3-state Potts model on the A15 lattice, with J₁, J₂, J₃, J₄ and J₆

The infinite A15 lattice has sites (0,0,0), (2,2,2) of type A and (0,2,−1), (2,−1,0), (2,1,0), (0,2,1), (−1,0,2), (1,0,2) of type B, repeated with periods (4,0,0), (0,4,0) and (0,0,4), with metric R² = x² + y² + z². Each site has one of 3 colours s, and H = Σ J δ(sᵢ, sⱼ), counting each pair once, with couplings labelled by symmetry class.

class | R² | example | pairs per site
1 | 4 | (2,−1,0) to (2,1,0), B–B | 3/4
2 | 5 | (0,0,0) to (2,1,0), A–B | 3
3 | 6 | (2,1,0) to (0,2,1), B–B | 3
4 | 12 | (0,0,0) to (2,2,2), A–A | 1
6 | 14 | (−2,1,0) to (1,0,2), B–B | 6

Bound the ground-state energy per site, E₀, for (J₁, J₂, J₃, J₄, J₆) = (10, −5, 7, −1, −4), (3, 1, 1, 1, −1) and (4, 2, 2, −1, 1).

With spatial averages P = ⟨δ(sᵢ, sⱼ)⟩, the energy per site is E = (3/4)J₁P₁ + 3J₂P₂ + 3J₃P₃ + J₄P₄ + 6J₆P₆. An inequality that holds in every state of a small cluster can be averaged over all the cluster's symmetry images. That makes it a linear constraint on these moments in any configuration, periodic or not. Below, a, b, c, … are the values on a cluster's sites, in order, and brackets give the classes of their pairs. Each step adds a constraint that the last optimum violates, and minimizes E again. The steps were picked from a wider search, with the final certificate known.

For (10, −5, 7, −1, −4), E = (15/2)P₁ − 15P₂ + 21P₃ − P₄ − 24P₆. Term by term, E ≥ −40 at the moments (P₁, P₂, P₃, P₄, P₆) = (0, 1, 0, 1, 1).
On the triangle a (2,1,0), b (0,−2,1), c (3,0,2) [ac in class 3; ab, bc in 6], weights 1, −1, 1 give ⟨Σ N²⟩ = 3 + 2P₃ − 4P₆ ≥ 1, or L₁ = 1 + P₃ − 2P₆ ≥ 0. Here N is the total weight of the sites of one colour, and 3 integers with a given sum have the least Σ N² when as equal as possible. It was −1 at the last optimum; now linear programming gives E ≥ −28 at (0, 1, 0, 1, 1/2).
On the triangle a (2,−1,0), b (0,0,0), c (2,1,0) [ac in 1; ab, bc in 2], weights 1, −1, 1 give ⟨Σ N²⟩ = 3 + 2P₁ − 4P₂ ≥ 1, or L₂ = 1 + P₁ − 2P₂ ≥ 0. It was −1; now E ≥ −41/2 at (0, 1/2, 0, 1, 1/2).
On the tetrahedron a (2,−1,0), b (0,0,0), c (2,1,0), d (1,0,2) [ac in 1; ab, bc, bd in 2; ad, cd in 3], weights 1, −1, 1, 1 give ⟨Σ N²⟩ = 4 + 2P₁ − 6P₂ + 4P₃ ≥ 1+1, or L₃ = 1 + P₁ − 3P₂ + 2P₃ ≥ 0. It was −1/2; now E ≥ −73/4 at (0, 1/2, 1/4, 1, 5/8).
On (2,−1,0), (2,1,0), (−1,0,2) [ab in 1; ac, bc in 6], weights 1, 1, −1 give ⟨Σ N²⟩ = 3 + 2P₁ − 4P₆ ≥ 1, or L₄ = 1 + P₁ − 2P₆ ≥ 0. It was −1/4; now E ≥ −18 at (0, 1/3, 0, 1, 1/2).
On the tetrahedron a (2,−1,0), b (2,1,0), c (1,0,2), d (3,0,2) [ab, cd in 1; ac, ad, bc, bd in 3], unit weights give ⟨Σ N²⟩ = 4 + 4P₁ + 8P₃ ≥ 4+1+1, or L₅ = −1 + 2P₁ + 4P₃ ≥ 0. It was −1; now E ≥ −71/4 at (1/6, 1/2, 1/6, 1, 7/12).
The certificate is E + 71/4 = 10L₁ + 5L₃ + 2L₄ + (1/4)L₅ + (1 − P₄), in which no term is negative. From above, a search of periodic cells suggests colour 1 at (1,0,−2), (−2,−1,0), (2,5,0), (0,2,1), (3,0,2), (0,−2,3); colour 2 at (3,0,−2), (0,−2,−1), (−2,1,0), (2,3,0), (1,0,2), (0,2,5); otherwise colour 3, with periods (4,4,4), (4,−4,4), (−4,4,4) (32-site cell). Per cell 4 of 24, 48 of 96, 16 of 96, 32 of 32 and 112 of 192 pairs are alike, which matches the optimum, so E₀ = −71/4.
Relative to the ordering energy (a uniformly random configuration’s energy minus this one’s), −23/6 + 71/4 = 167/12, the gap went 160%, 74%, 20%, 3.6%, 1.8%, 0, and dropping one constraint reopens it to 70% (L₁), 20% (L₃), 3.6% (L₄) or 1.8% (L₅). For general couplings the multipliers are (2J₃ − J₁ − 4J₆)/2 on L₁, −J₂ on L₃, (J₁ − 2J₃ − 2J₆)/2 on L₄, (J₁ + 4J₂ + 4J₃ + 4J₆)/8 on L₅ and −J₄ on (1 − P₄). Varying J₂ alone, the proof holds for −11/2 ≤ J₂ ≤ 0.

For (3, 1, 1, 1, −1), E = (9/4)P₁ + 3P₂ + 3P₃ + P₄ − 6P₆. With L₁ to L₅, E ≥ −21/8 at (1/6, 0, 1/6, 0, 7/12).
On the tetrahedron a (0,0,0), b (2,1,0), c (0,2,1), d (2,2,2) [ab, ac, bd, cd in 2; bc in 3; ad in 4], unit weights give ⟨Σ N²⟩ = 4 + 8P₂ + 2P₃ + 2P₄ ≥ 4+1+1, or L₆ = −1 + 4P₂ + P₃ + P₄ ≥ 0. It was −5/6; now E ≥ −2 at (1/6, 5/24, 1/6, 0, 7/12).
On a (0,0,0), b (2,1,0), c (0,2,1), d (1,0,2), e (2,2,2) [ab, ac, ad, be, ce, de in 2; bc, bd, cd in 3; ae in 4], unit weights give ⟨Σ N²⟩ = 5 + 12P₂ + 6P₃ + 2P₄ ≥ 4+4+1, or L₇ = −2 + 6P₂ + 3P₃ + P₄ ≥ 0. It was −1/4; now E ≥ −15/8 at (1/6, 1/4, 1/6, 0, 7/12).
The certificate is E + 15/8 = L₁ + 2L₄ + (1/8)L₅ + (1/2)L₇ + (1/2)P₄. Take colour 1 at (1,0,−2), (2,2,−2), (−2,−1,0), (2,5,0), (0,2,1), (2,−2,2), (3,0,2), (−2,2,2), (2,2,2), (0,−2,3); colour 2 at (−1,0,−2), (0,0,0), (4,0,0), (2,1,0), (−2,3,0), (0,4,0), (0,−2,1), (5,0,2), (0,2,3), (0,0,4); otherwise colour 3, with periods (4,4,4), (4,−4,4), (−4,4,4) (32-site cell). Per cell 4 of 24, 24 of 96, 16 of 96, 0 of 32 and 112 of 192 pairs are alike, which matches the optimum, so E₀ = −15/8.
Relative to the ordering energy, 13/12 + 15/8 = 71/24, the gap went 25%, 4.2%, 0, and dropping one constraint reopens it to 30% (L₁), 38% (L₄), 4.2% (L₅) or 4.2% (L₇). For general couplings the multipliers are (2J₃ − J₁ − J₂ − 4J₆)/2 on L₁, (J₁ + J₂ − 2J₃ − 2J₆)/2 on L₄, (J₁ − 2J₂ + 4J₃ + 4J₆)/8 on L₅, J₂/2 on L₇ and (2J₄ − J₂)/2 on P₄. Varying J₆ alone, the proof holds for −5/4 ≤ J₆ ≤ −1/2.

For (4, 2, 2, −1, 1), E = 3P₁ + 6P₂ + 6P₃ − P₄ + 6P₆. With L₁ to L₇, E ≥ 3/4 at (0, 1/24, 1/4, 1, 0).
On the tetrahedron a (0,2,−1), b (−2,−1,0), c (0,0,0), d (1,0,2) [ac, bc, cd in 2; ab, ad, bd in 6], unit weights give ⟨Σ N²⟩ = 4 + 6P₂ + 6P₆ ≥ 4+1+1, or L₈ = −1 + 3P₂ + 3P₆ ≥ 0. It was −7/8; now E ≥ 5/2 at (0, 1/24, 1/4, 1, 7/24).
On a (−1,0,−2), b (2,−1,0), c (0,0,0), d (2,1,0), e (0,2,1) [bd in 1; ac, bc, cd, ce in 2; de in 3; ab, ad, ae, be in 6], unit weights give ⟨Σ N²⟩ = 5 + 2P₁ + 8P₂ + 2P₃ + 8P₆ ≥ 4+4+1, or L₉ = −2 + P₁ + 4P₂ + P₃ + 4P₆ ≥ 0. It was −5/12; now E ≥ 11/4 at (1/2, 1/6, 0, 1, 5/24).
On a (2,−1,0), b (2,1,0), c (0,2,1), d (1,0,2), e (3,0,2) [ab, de in 1; ad, ae, bc, bd, be, cd in 3; ac, ce in 6], unit weights give ⟨Σ N²⟩ = 5 + 4P₁ + 12P₃ + 4P₆ ≥ 4+4+1, or L₁₀ = −1 + P₁ + 3P₃ + P₆ ≥ 0. It was −7/24; now E ≥ 3 at (1/6, 1/12, 1/6, 1, 1/3).
On a (2,−1,0), b (0,0,0), c (2,1,0), d (0,2,1), e (1,0,2) [ac in 1; ab, bc, bd, be in 2; ae, cd, ce, de in 3; ad in 6], unit weights give ⟨Σ N²⟩ = 5 + 2P₁ + 8P₂ + 8P₃ + 2P₆ ≥ 4+4+1, or L₁₁ = −2 + P₁ + 4P₂ + 4P₃ + P₆ ≥ 0. It was −1/2; now E ≥ 25/8 at (0, 3/16, 1/4, 1, 1/4).
On a (2,−1,0), b (0,0,0), c (2,1,0), d (−1,0,2), e (1,0,2) [ac, de in 1; ab, bc, bd, be in 2; ae, ce in 3; ad, cd in 6], unit weights give ⟨Σ N²⟩ = 5 + 4P₁ + 8P₂ + 4P₃ + 4P₆ ≥ 4+4+1, or L₁₂ = −1 + P₁ + 2P₂ + P₃ + P₆ ≥ 0. It was −1/8; now E ≥ 16/5 at (1/5, 1/5, 1/5, 1, 1/5).
On a (0,2,−1), b (2,−1,0), c (0,0,0), d (2,1,0), e (0,2,1), f (−1,0,2), g (1,0,2) [ae, bd, fg in 1; ac, bc, cd, ce, cf, cg in 2; ad, bg, de, dg, ef, eg in 3; ab, af, ag, be, bf, df in 6], unit weights give ⟨Σ N²⟩ = 7 + 6P₁ + 12P₂ + 12P₃ + 12P₆ ≥ 9+4+4, or L₁₃ = −5 + 3P₁ + 6P₂ + 6P₃ + 6P₆ ≥ 0. It was −4/5; now E ≥ 4 at (0, 1/6, 1/4, 1, 5/12).
The certificate is E − 4 = L₁₃ + (1 − P₄). Take colour 1 at (2,1,0), (2,3,0); colour 2 at (1,0,2), (3,0,2); otherwise colour 3, with periods (4,0,0), (0,4,0), (0,0,4) (8-site cell). Per cell 6 of 6, 8 of 24, 0 of 24, 8 of 8 and 0 of 48 pairs are alike, and the moments are (1, 1/3, 0, 1, 0), so E₀ = 4.
Relative to the ordering energy, 20/3 − 4 = 8/3, the gap went 122%, 56%, 47%, 38%, 33%, 30%, 0, and dropping one constraint reopens it to 30% (L₁₃). In this structure (0,2,1) and its periodic copies can each change at no cost, and no two share a term, so the residual entropy is at least (1/8) ln 3 per site.

The searches whose results were kept took 0.5 s.